CO¹³⁺ at a bond length of 0.8: bounding the mean inverse distance from the nucleus of charge 6 from both sides by a moment bootstrap

An electron moves around two fixed nuclei on the z axis: A, of charge 8, at z = −0.4, and B, of charge 6, at z = 0.4. Its distances are a from A and b from B. E is the ground-state energy. In atomic units, without the constant Coulomb energy between A and B,
  H = −∇²/2 + V, with V = −8/a − 6/b.
Take it as known from a trial state that E ≤ −39.565. The trial state's other means are not bounds, however. The task is to bound the mean inverse distance from the nucleus of charge 6 in the exact state, without a basis set.

Use the prolate spheroidal coordinates λ = 5(a + b)/4 and μ = 5(a − b)/4, and let p = λ² − μ², so that λ ≥ 1, −1 ≤ μ ≤ 1 and V = 5μ/p − 35λ/p. The lowest state is unique and has no nodes, so it is a function of λ and μ. With Δ = ∇²,
  |∇λ|² = 25(λ² − 1)/(4p), |∇μ|² = 25(1 − μ²)/(4p), ∇λ·∇μ = 0, Δλ = 25λ/(2p), Δμ = −25μ/(2p).
The quantity to bound is the mean of O = 5λ/(2p) + 5μ/(2p). In the trial state, which comes from a large variational calculation, this mean is about 1.28 (computed).

Let ψ be the lowest state, ⟨X⟩ the mean of X with weight |ψ|², and g = ∇ ln ψ. For any function f, ⟨f(H − E)⟩ = 0, which after integrating by parts reads
  ⟨f|g|²/2 + f(V − E) − Δf/4⟩ = 0.
For any vector field Y, integrating by parts gives
  ⟨Y·g + div Y/2⟩ = 0,
where div(h∇v) = ∇h·∇v + hΔv. Here Y and ∇f must stay bounded near the charges, have no jumps, and grow at most like a power, so that no boundary term is left. The bootstrap keeps a few of these identities, forgets that they come from a wave function, and allows any probability distribution of the configuration and of g that satisfies them. The bound is the most extreme mean of any allowed distribution. An identity that this distribution already satisfies can't improve it alone. One that it violates may not either, if other distributions tie with it. To prove a bound, add the identities with multipliers, so that f and Y become sums. Completing the square in g gives
  ⟨f(V − E) − Δf/4 + div Y/2 − |Y|²/(2f)⟩ ≤ 0, provided that f ≥ 0.
As f ≥ 0, this stays true with E raised to −39.565. Call the function in these brackets U. Then if O + U ≥ C everywhere, ⟨O⟩ ≥ C, and if O − U ≤ C everywhere, ⟨O⟩ ≤ C. “Proved” means that this was verified rigorously for all configurations by Bernstein subdivision. Proved bounds are rounded outwards. Limits are for ε → 0⁺, and a vanishing probability can still add to a mean that is large there. The distributions are rounded, so they meet even the kept identities only to within about 3% of their terms.

Each round scans a list of 26 simple identities for single additions, taking each f with its matching Y. It also looks for groups, by adding all the identities up to some degree and, if they gain, dropping the least useful in turn. It sets aside additions that gain too little, are numerically doubtful, or would bring more than 6 new identities or 14 in all. Of the rest it keeps the one with the largest estimate of ln(old gap/new gap)/(n + 1), even if another has a better bound. Here n is the number of identities added, and the gap is to the trial state's mean of O. Any other additions shown are picked afterwards, and only if their bounds are worse and don't nearly tie. The tests on the distributions also come afterwards, and play no part in the choice.

First the lower bound. Start with (1) and (2):
  (1) f = 1: ⟨|g|²⟩/2 + 5⟨μ/p⟩ − 35⟨λ/p⟩ − E = 0.
  (2) Y = ∇λ: ⟨∇λ·g⟩ + 25⟨λ/p⟩/4 = 0.
These alone give nothing beyond the range of O itself (computed).

Round 1. Some of the candidate identities:
  (3) Y = ∇μ: ⟨∇μ·g⟩ − 25⟨μ/p⟩/4 = 0.
  (4) Y = μ∇λ: ⟨μ∇λ·g⟩ + 25⟨λμ/p⟩/4 = 0.
Adding identities to those kept so far would give (computed):
  (3): ⟨O⟩ ≥ 1.26
  (4): no gain (meaning under about 1% of what is left to gain)
Keep (3). With f = 0.16665 and Y = 0.5333∇λ + 0.5333∇μ, ⟨O⟩ ≥ 1.2603 is proved.
The allowed distribution with the smallest ⟨O⟩ is about this one (computed), which no wave function has:
  probability 0.577 at λ = 1/ε + 1, μ = 0 (far away, in the midplane), with g = −3.2∇λ − 3.2∇μ
  probability 0.34 at λ = 1, μ = 0 (between A and B, in the midplane), with g = −3.2∇λ − 3.2∇μ
  probability 0.083 at λ = 1, μ = 0.5 (between A and B, 0.20 from B), with g = −3.2∇λ − 3.2∇μ
  probability 2.8ε at λ = 1, μ = ε − 1 (at A), with g = −3.2∇λ − 3.2∇μ

Round 2. Some of the candidate identities, tested on this distribution with E = −39.565:
  (5) f = λ: ⟨λ|g|²⟩/2 − 25⟨λ/p⟩/8 − 35⟨λ²/p⟩ + 5⟨λμ/p⟩ − E⟨λ⟩ = 0.
    Here the left side tends to +∞.
  (6) Y = λ∇λ: ⟨λ∇λ·g⟩ + 75⟨λ²/p⟩/8 − 25⟨1/p⟩/8 = 0.
    Here the left side tends to −∞.
  (7) Y = μ∇μ: ⟨μ∇μ·g⟩ + 25⟨1/p⟩/8 − 75⟨μ²/p⟩/8 = 0.
    Here the left side is −0.8 + 5.8 − 13.4 ≈ −8.4.
  (8) f = μ: ⟨μ|g|²⟩/2 + 25⟨μ/p⟩/8 − 35⟨λμ/p⟩ + 5⟨μ²/p⟩ − E⟨μ⟩ = 0.
    Here the left side is 1.3 − 4.2 + 47.1 + 7.1 + 1.6 ≈ 52.9.
  (4) as above.
    Here the left side is 0 − 8.40 ≈ −8.40.
  (9) Y = λ∇μ: ⟨λ∇μ·g⟩ − 25⟨λμ/p⟩/4 = 0.
    Here the left side is −8.46 + 8.40 ≈ −0.06.
  (10) f = μ²: ⟨μ²|g|²⟩/2 − 25⟨1/p⟩/8 + 75⟨μ²/p⟩/8 − 35⟨λμ²/p⟩ + 5⟨μ³/p⟩ − E⟨μ²⟩ = 0.
    Here the left side is 0.7 − 5.8 + 13.4 − 50.0 − 6.9 + 0.8 ≈ −47.8.
  (11) Y = μ²∇λ: ⟨μ²∇λ·g⟩ + 25⟨λμ²/p⟩/4 = 0.
    Here the left side is 0 + 8.92 ≈ 8.92.
Adding identities to those kept so far would give (computed):
  (5) and (6): no gain
  (7): no gain
  (9): no gain
  (4), (5), (6), (7), (8) and (9): ⟨O⟩ ≥ 1.2696
  (10) and (11): no gain
Keep (4), (5), (6), (7), (8) and (9). Leaving one of them out would give, for example (computed):
  (4), (5), (7), (8) and (9) alone: ⟨O⟩ ≥ 1.2613
  (4), (5), (6), (7) and (8) alone: no gain
With f = 0.16592 + 0.045λ − 0.0452μ and Y = (0.5256 + 0.16λ − 0.1645μ)∇λ + (0.467 + 0.16λ − 0.162μ)∇μ, ⟨O⟩ ≥ 1.2692 is proved.
The allowed distribution with the smallest ⟨O⟩ is about this one (computed), which no wave function has:
  probability 0.458 at λ = 1.123, μ = −0.81 (0.13 from A), with g = −3.31∇λ − 3.07∇μ
  probability 0.27 at λ = 1.42, μ = −1 (on the axis, 0.17 from A), with g = −3.34∇λ − 3.11∇μ
  probability 0.22 at λ = 1.254, μ = −0.42 (0.33 from A), with g = −3.3∇λ − 3.05∇μ
  probability 0.041 at λ = 1, μ = −0.95 (between A and B, 0.020 from A), with g = −3.32∇λ − 3.08∇μ
  probability 0.011 at λ = 1.15, μ = −0.7 (0.18 from A), with g = −3.31∇λ − 3.07∇μ
  probability 0.018ε at λ = 1/ε + 1, μ = 0 (far away, in the midplane), with g = −3.56∇λ − 3.56∇μ

Round 3. Some of the candidate identities, tested on this distribution with E = −39.565:
  (10) as above.
    Here the left side is 21.4 − 5.0 + 11.0 − 47.5 − 5.2 + 25.8 ≈ 0.5.
  (11) as above.
    Here the left side is −8.69 + 8.48 ≈ −0.21.
  (12) Y = μ²∇μ: ⟨μ²∇μ·g⟩ + 25⟨μ/p⟩/4 − 25⟨μ³/p⟩/2 = 0.
    Here the left side is −4.5 − 8.5 + 13.1 ≈ 0.1.
  (13) f = λ²: ⟨λ²|g|²⟩/2 + 25⟨1/p⟩/8 − 75⟨λ²/p⟩/8 − 35⟨λ³/p⟩ + 5⟨λ²μ/p⟩ − E⟨λ²⟩ = 0.
    Here the left side tends to +∞.
  (14) Y = λμ∇λ: ⟨λμ∇λ·g⟩ + 75⟨λ²μ/p⟩/8 − 25⟨μ/p⟩/8 = 0.
    Here the left side is 12.8 − 17.1 + 4.2 ≈ −0.1.
  (15) Y = λμ∇μ: ⟨λμ∇μ·g⟩ + 25⟨λ/p⟩/8 − 75⟨λμ²/p⟩/8 = 0.
    Here the left side is 6.7 + 5.8 − 12.7 ≈ −0.2.
Adding identities to those kept so far would give (computed):
  (10), (11), (12), (13) and (14): ⟨O⟩ ≥ 1.2722
  (15): no gain
  (11): ⟨O⟩ ≥ 1.2699
Keep (10), (11), (12), (13) and (14). Leaving one of them out would give, for example (computed):
  (10), (11), (12) and (13) alone: ⟨O⟩ ≥ 1.2719
  (10), (11), (12) and (14) alone: ⟨O⟩ ≥ 1.2699
With f = 0.355397 + 0.0306λ − 0.1562μ + 0.004λ² − 0.072μ² and Y = (1.114397 + 0.17λ − 0.5177μ − 0.007λμ − 0.258μ²)∇λ + (0.957 + 0.1λ − 0.7μ − 0.26μ²)∇μ, ⟨O⟩ ≥ 1.2719 is proved.

Now the upper bound. Start with (1) and (2).
With f = 0.25 and Y = 2∇λ, ⟨O⟩ ≤ 41 is proved.
The allowed distribution with the largest ⟨O⟩ is about this one (computed), which no wave function has:
  probability 1 at λ = 1/ε + 1, μ = 0 (far away, in the midplane), with g = −8∇λ
  probability 16ε at λ = 1 + ε, μ = 1 (at B), with g = −8∇λ

Round 1. Some of the candidate identities, tested on this distribution with E = −39.565:
  (8) as above.
    Here the left side is 0 + 25 − 280 + 40 + 0 ≈ −215.
  (4) as above.
    Here the left side is 0 + 50.0 ≈ 50.0.
  (3) as above.
    Here the left side is 0 − 50.0 ≈ −50.0.
  (7) as above.
    Here the left side is 0 + 25.0 − 75.0 ≈ −50.0.
  (9) as above.
    Here the left side is 0 − 50.0 ≈ −50.0.
Adding identities to those kept so far would give (computed):
  (4) and (8): ⟨O⟩ ≤ 37
  (3): ⟨O⟩ ≤ 25
  (7): ⟨O⟩ ≤ 4
  (9): ⟨O⟩ ≤ 28
Keep (7). With f = 0.5 and Y = 1.76∇λ − 1.6μ∇μ, ⟨O⟩ ≤ 3.6 is proved.
The allowed distribution with the largest ⟨O⟩ is about this one (computed), which no wave function has:
  probability 0.69 at λ = 1.152, μ = −0.86 (0.12 from A), with g = −3.52∇λ − 2.75∇μ
  probability 0.31 at λ = 1.151, μ = 0.86 (0.12 from B), with g = −3.52∇λ + 2.75∇μ

Round 2. Some of the candidate identities, tested on this distribution with E = −39.565:
  (11) as above.
    Here the left side is −9.05 + 9.07 ≈ 0.02.
  (8) as above.
    Here the left side is −10.5 − 1.7 + 22.4 + 6.3 − 12.9 ≈ 3.6.
  (4) as above.
    Here the left side is 4.01 − 4.00 ≈ 0.01.
  (3) as above.
    Here the left side is −2.89 + 3.47 ≈ 0.58.
  (10) as above.
    Here the left side is 23.7 − 5.3 + 11.8 − 50.8 − 2.1 + 29.3 ≈ 6.6.
Adding identities to those kept so far would give (computed):
  (4) and (8): ⟨O⟩ ≤ 3.47
  (3): no gain
  (10) and (11): ⟨O⟩ ≤ 2.13
Keep (10) and (11). Leaving one of them out would give, for example (computed):
  (11) alone: no gain
  (10) alone: ⟨O⟩ ≤ 3.19
With f = 0.363 + 0.28μ² and Y = (1.25 + 0.9μ²)∇λ − 1.7μ∇μ, ⟨O⟩ ≤ 2.16 is proved.
The allowed distribution with the largest ⟨O⟩ is about this one (computed), which no wave function has:
  probability 0.58 at λ = 1.159, μ = −0.76 (0.16 from A), with g = −3.37∇λ − 2.46∇μ
  probability 0.24 at λ = 1.158, μ = 0.64 (0.21 from B), with g = −3.39∇λ + 2.28∇μ
  probability 0.18 at λ = 1.16, μ = −1 (on the axis, 0.064 from A), with g = −3.34∇λ − 2.64∇μ

Round 3. Some of the candidate identities, tested on this distribution with E = −39.565:
  (3) as above.
    Here the left side is −2.75 + 5.82 ≈ 3.07.
  (5) as above.
    Here the left side is 31.5 − 5.6 − 72.2 − 5.4 + 45.9 ≈ −5.8.
  (4) as above.
    Here the left side is 6.73 − 6.75 ≈ −0.02.
  (6) as above.
    Here the left side is −12.9 + 19.3 − 4.8 ≈ 1.6.
  (13) as above.
    Here the left side is 36.5 + 4.8 − 19.3 − 83.7 − 6.3 + 53.1 ≈ −14.9.
Adding identities to those kept so far would give (computed):
  (4): no gain
  (5) and (6): ⟨O⟩ ≤ 2.12
  (3), (5) and (13): ⟨O⟩ ≤ 1.86
Keep (3), (5) and (13). Leaving one of them out would give, for example (computed):
  (3) and (5) alone: ⟨O⟩ ≤ 1.99
  (3) and (13) alone: ⟨O⟩ ≤ 1.99
With f = 0.375 − 0.05λ + 0.01λ² + 0.263μ² and Y = (1.093 + 0.9μ²)∇λ + (0.06 − 1.5μ)∇μ, ⟨O⟩ ≤ 1.88 is proved.
The allowed distribution with the largest ⟨O⟩ is about this one (computed), which no wave function has:
  probability 0.521 at λ = 1.136, μ = −0.71 (0.17 from A), with g = −3.34∇λ − 2.43∇μ
  probability 0.18 at λ = 1.106, μ = −0.71 (0.16 from A), with g = −3.33∇λ − 2.42∇μ
  probability 0.13 at λ = 1.569, μ = 0.78 (0.32 from B), with g = −3.41∇λ + 2.31∇μ
  probability 0.097 at λ = 1.6, μ = 1 (on the axis, 0.24 from B), with g = −3.42∇λ + 2.47∇μ
  probability 0.072 at λ = 1.07, μ = −1 (on the axis, 0.028 from A), with g = −3.34∇λ − 2.62∇μ

Round 4. Some of the candidate identities, tested on this distribution with E = −39.565:
  (16) f = μ³: ⟨μ³|g|²⟩/2 − 75⟨μ/p⟩/8 + 75⟨μ³/p⟩/4 − 35⟨λμ³/p⟩ + 5⟨μ⁴/p⟩ − E⟨μ³⟩ = 0.
    Here the left side is −3.1 + 9.6 − 13.7 + 26.2 + 4.1 − 6.5 ≈ 16.6.
  (17) Y = μ³∇λ: ⟨μ³∇λ·g⟩ + 25⟨λμ³/p⟩/4 = 0.
    Here the left side is 0.25 − 4.68 ≈ −4.43.
  (4) as above.
    Here the left side is 1.40 − 6.73 ≈ −5.33.
  (18) Y = λ²∇μ: ⟨λ²∇μ·g⟩ − 25⟨λ²μ/p⟩/4 = 0.
    Here the left side is −7.76 + 6.87 ≈ −0.89.
  (9) as above.
    Here the left side is −7.12 + 6.73 ≈ −0.39.
Adding identities to those kept so far would give (computed):
  (16) and (17): ⟨O⟩ ≤ 1.64
  (4): ⟨O⟩ ≤ 1.85
  (18): no gain
  (9): no gain
Keep (16) and (17). Leaving one of them out would give, for example (computed):
  (17) alone: ⟨O⟩ ≤ 1.85
  (16) alone: ⟨O⟩ ≤ 1.85
With f = 0.374 − 0.053λ + 0.01λ² + 0.552μ² + 0.246μ³ and Y = (1.066 + 1.84μ² + 0.8μ³)∇λ + (0.09 − 1.69μ)∇μ, ⟨O⟩ ≤ 1.66 is proved.

Together, 1.2719 ≤ ⟨O⟩ ≤ 1.66.